Free energy of a mixed-spin Heisenberg cluster of six sites

Quantum spins a, b, c, e, f of size 1/2 and d of size 3/2 have H = ΣJ S·S′ = a·c + a·d + a·e + b·c + b·d + c·d + d·f. With ħ and Boltzmann's constant 1, bound F = −T ln Z at T = 2.

Bounds are rounded outwards (lower ones down, upper ones up), and the gaps between them come from the printed numbers.

There are 2⁵ × 4 = 128 states. With X = S(S + 1) = 3/4 and 15/4, the means mₙ of Hⁿ over them are m₁ = 0, m₂ = ΣJ²XX′/3 = (3×(3/4)² + 4×(3/4)×(15/4))/3 = 69/16 and, with two triangles, acd and bcd, m₃ = (2/3)ΣΠ(JX) − ΣJ³XX′/6 = (2/3)(2×135/64) − (207/16)/6 = 21/32. Exact integer traces give the next ones as 10977/256, 1635/256, 2207445/4096, −263949/8192.

Adding angular momenta, a·(c + d + e) ≥ −7/4, (b·c + b·d + c·d) ≥ −9/4 and d·f ≥ −5/4, so H ≥ −21/4. Parallel spins give the ceiling 15/4.

Z/128 is the mean over the spectrum of φ(x) = exp(−(1/2)x), whose derivatives alternate in sign. A Gauss, Radau or Lobatto rule replaces the spectrum by a few weighted nodes with the same first K moments. It fixes none, one or both of those two ends as nodes, and the others are the roots of an orthogonal polynomial. By Hermite's remainder it overestimates Z if it has a node at −21/4, and otherwise underestimates it.
K = 2: Radau gives (23/170) φ(−21/4) + (147/170) φ(23/28) ≈ 1.868 + 0.573, so F ≥ −11.489.
   Radau gives (75/98) φ(−23/20) + (23/98) φ(15/4) ≈ 1.360 + 0.036, so F ≤ −10.371.
K = 3: Lobatto gives (563/9420) φ(−21/4) + 0.76235 φ(−19/41) + 0.17788 φ(15/4) ≈ 0.825 + 0.961 + 0.027, so F ≥ −10.895.
   Gauss, from the roots of 368x² − 56x − 1587, gives 0.5183 φ((7 − 5√1462)/92) + 0.4817 φ((7 + 5√1462)/92) ≈ 1.410 + 0.164, so F ≤ −10.611.
K = 4: Radau, from the roots of 4720x² − 6496x − 15609, gives 0.03194 φ(−21/4) + 0.612214 φ(−1.25622) + 0.35585 φ(2.6325) ≈ 0.44092 + 1.14733 + 0.09542, so F ≥ −10.747.
   Radau, from the roots of 9008x² + 19264x − 15117, gives 0.3024 φ(−2.749) + 0.5685 φ(0.6105) + 0.1291 φ(15/4) ≈ 1.195 + 0.419 + 0.020, so F ≤ −10.686.
K = 5: Lobatto, from the roots of 352080x² + 361688x − 772163, gives 0.015914 φ(−21/4) + 0.40270 φ(−2.0811) + 0.4668 φ(1.054) + 0.1146 φ(15/4) ≈ 0.2197 + 1.1400 + 0.2756 + 0.0176, so F ≥ −10.710.
   Gauss, from the roots of x³ + 0.1228x² − 9.962x − 1.186, gives 0.2052 φ(−3.158) + 0.5679 φ(−0.1190) + 0.2269 φ(3.154) ≈ 0.995 + 0.603 + 0.047, so F ≤ −10.699.
K = 6: Radau, from the roots of x³ − 1.10972x² − 8.26540x + 2.89014, gives 0.0096062 φ(−21/4) + 0.2917 φ(−2.560) + 0.51146 φ(0.3390) + 0.18727 φ(3.331) ≈ 0.133 + 1.049 + 0.432 + 0.035, so F ≥ −10.705.
   Radau, from the roots of x³ + 2.7885x² − 4.2608x − 5.6592, gives 0.128748 φ(−3.54048) + 0.4648 φ(−0.9430) + 0.3066 φ(1.695) + 0.09988 φ(15/4) ≈ 0.7560 + 0.7448 + 0.1314 + 0.0153, so F ≤ −10.702.

Twenty traces took <0.01 s. Gaps are relative to −T ln 128 − F, which is 0.999 at the last row's midpoint.
K | F ≥ | F ≤ | gap
6 | −10.7042 | −10.7026 | 0.16%
7 | −10.70320 | −10.70301 | 0.019%
8 | −10.703100 | −10.703077 | 0.0023%
9 | −10.7030856 | −10.7030833 | 0.00023%
10 | −10.70308415 | −10.70308393 | 2.2×10⁻⁵%
For the lower bound at K = 6, the bond-by-bond floor −29/4 gives −10.7054, and the floor −4.53 from a certified diagonalization gives −10.7037.

The susceptibility has χT = tr M²e^(−H/T)/Z, with M = ΣSᶻ. The same rules bound that trace, on the spectrum weighted by M², and it is divided by the opposite bound on Z. The mean of M² over all states is ΣX/3 = 5/2, that of M²H is (2/9)ΣJXX′ = 23/8, and higher powers of H give 413/32, 4067/128, 71389/512, 832383/2048. With K = 12:
T | F ≥ | F ≤ | χT ≥ | χT ≤
8 | −39.084 | −39.083 | 2.159 | 2.160
4 | −19.933 | −19.932 | 1.860 | 1.861
2 | −10.704 | −10.703 | 1.397 | 1.398
1 | −6.605 | −6.604 | 0.869 | 0.870
1/2 | −5.078 | −5.076 | 0.478 | 0.481